A lower bound from overlapping impurity models for an acyclic C₁₄H₁₆ non-Kekulé diradical in the Hubbard model

The molecule is C₁₄H₁₆, with the SMILES [CH2]C([CH2])=CC(C=C)=CC(C=C)=CC=C. Its 14 carbons, numbered in that order, have one π orbital each, and the 13 bonds are 1–2–3, 4–5–6–7, 8–9–10–11, 12–13–14, 2–4, 5–8 and 9–12. The Hamiltonian is H = −t Σ hᵢⱼ + U Σ nᵢ↑nᵢ↓, where hᵢⱼ = Σσ (c†ᵢσ cⱼσ + h.c.) hops along a bond. Here t = 1 and U = 1.5, so energies are in units of t.

We bound E₀, the lowest energy of this finite lattice model with 14 π electrons, by writing H as small impurity models plus free electrons.

Bounds are rounded outwards (lower ones down, upper ones up, after a tiny safety margin that can shift even round values). Gaps and their percentages come from the printed numbers.

The Hückel levels are ±2.178, ±1.874, ±1.503, ±1.270, ±0.801, ±0.481 and 0 (twice), so 14 free electrons leave an open shell, with two in the two orbitals at 0. The best determinant found, with Sᶻ = 1, gives −11.377 and a matrix-product state of bond dimension 320 gives E₀ ≤ −11.914. The difference, 0.537, serves as the correlation energy.

Let P be the spin-summed density matrix of free electrons at a temperature τ. For τ = 0.3, the best of seven tried for single atoms, the chemical potential is 0.00 and the occupations, each rounded from its full value, are over 1.99 (×2), 1.99, 1.97, 1.87, 1.66, 1.00 (×2), 0.34, 0.13, 0.03, 0.01 and under 0.01 (×2). In P, atom i is tied to just one other orbital, its bath fᵢ ∝ Σ Pᵢⱼcⱼ over j ≠ i. Since 1.5n↑n↓ = 0.75(n − 1)² + 0.75(n − 1), we take from H, for each atom, the two-orbital piece 0.75(nᵢ − 1)² − vΣσ(c†ᵢσfᵢσ + h.c.), with fᵢ normalized. What remains has no interaction, and the lowest energies of all the parts add up to a lower bound, although the fᵢ overlap. A piece's lowest energy is 0.375 − √(0.140625 + 4v²). Below, fᵢ is row i of 100P, rounded and without its smallest entries, for the first of the equivalent atoms; v is tuned; and the slack is the piece's mean in the symmetry-averaged trial state less its bound.

atoms | fᵢ ∝ | v | energy ≥ | slack
1, 3 | 60c₂ − 12c₅ + 6c₇ + 4c₉ | 0.15 | −0.1053 | 0.093
2 | 60c₁ + 60c₃ + 48c₄ − 9c₈ − 6c₆ + 3c₁₂ | 0.86 | −1.3855 | 0.039
4 | 58c₅ + 48c₂ − 18c₇ − 12c₉ + 6c₁₁ + 4c₁₃ | 0.23 | −0.2185 | 0.103
5 | 58c₄ + 54c₈ + 46c₆ − 12c₁ − 12c₃ − 11c₁₂ − 8c₁₀ + 5c₁₄ | 0.45 | −0.6001 | 0.050
6 | 81c₇ + 46c₅ − 8c₉ − 6c₂ + 4c₁₁ | 0.54 | −0.7683 | 0.023
7 | 81c₆ − 18c₄ − 17c₈ + 6c₁ + 6c₃ + 5c₁₂ + 4c₁₀ − 3c₁₄ | 0.29 | −0.3157 | 0.029
8 | 56c₉ + 54c₅ − 17c₇ − 17c₁₁ − 12c₁₃ − 9c₂ | 0.27 | −0.2825 | 0.099
9 | 56c₈ + 55c₁₂ + 46c₁₀ − 17c₁₄ − 12c₄ − 8c₆ + 4c₁ + 4c₃ | 0.43 | −0.5633 | 0.052
10 | 81c₁₁ + 46c₉ − 9c₁₃ − 8c₅ + 4c₇ | 0.55 | −0.7872 | 0.023
11 | 81c₁₀ − 17c₈ − 17c₁₂ + 8c₁₄ + 6c₄ + 4c₆ | 0.29 | −0.3157 | 0.031
12 | 58c₁₃ + 55c₉ − 17c₁₁ − 11c₅ + 5c₇ + 3c₂ | 0.23 | −0.2185 | 0.103
13 | 75c₁₄ + 58c₁₂ − 12c₈ − 9c₁₀ + 4c₄ | 0.62 | −0.9205 | 0.030
14 | 75c₁₃ − 17c₉ + 8c₁₁ + 5c₅ − 3c₇ | 0.19 | −0.1589 | 0.080

The 14 pieces add up to at least −6.7453. H's one-body matrix less theirs has eigenvalues e = ±1.301, ±0.910, ±0.459, ±0.356, ±0.077, ±0.003 and 0 (twice), and the remainder is Σ e(n − 1) over those orbitals. With 14 electrons Σ e(n − 1) is at least −6.213, so E₀ ≥ −6.213 − 6.7453 = −12.9583. The 14 pieces' slacks add up to 0.848, which is 81% of the 1.0443 between this and the upper bound.

With P unrounded, τ sets how far the baths reach. A piece can also be a bond with its baths (orthogonalized to it and each other), any one-body terms and tuned shares of U. Each bound is found and verified in about 0.2 s for atoms and 0.9 s for bonds, and gaps are shares of the correlation energy.

τ | neighbours' share of Σ Pᵢⱼ², i ≠ j | E₀ ≥ from 14 atoms | gap | E₀ ≥ from 13 bonds | gap
0.1 | 90% | −13.126 | 226% | −12.330 | 77%
0.2 | 92% | −13.026 | 207% | −12.310 | 74%
0.3 | 94% | −12.953 | 193% | −12.296 | 71%
0.5 | 97% | −12.997 | 202% | −12.277 | 68%
0.7 | 99% | −13.115 | 224% | −12.280 | 68%
1 | 99.5% | −13.250 | 249% | −12.302 | 72%
2 | >99.9% | −13.408 | 278% | −12.364 | 84%

At τ = 0.5, the 15 connected triples with their baths (up to six orbitals, 30 s) give E₀ ≥ −12.081, a gap of 31%. Without baths, the bounds and gaps are −16.214 (801%) for atoms, −14.616 (503%) for bonds, −13.216 (242%) for triples and −12.561 (120%) for connected sets of four. At best, −12.081 ≤ E₀ ≤ −11.914. At other U, the best of those temperatures give:

U | best determinant | E₀ ≤ | τ | E₀ ≥ from atoms | gap | τ | E₀ ≥ from bonds | gap
0.5 | −14.572 | −14.637 | 0.1 | −14.968 | 509% | 0.1 | −14.750 | 174%
1 | −12.953 | −13.204 | 0.2 | −13.896 | 276% | 0.2 | −13.455 | 100%
2 | −9.914 | −10.762 | 0.5 | −12.101 | 158% | 0.7 | −11.195 | 51%
4 | −6.038 | −7.389 | 1 | −9.323 | 143% | 1 | −7.940 | 41%
8 | −3.191 | −4.237 | 2 | −5.917 | 161% | 2 | −4.674 | 42%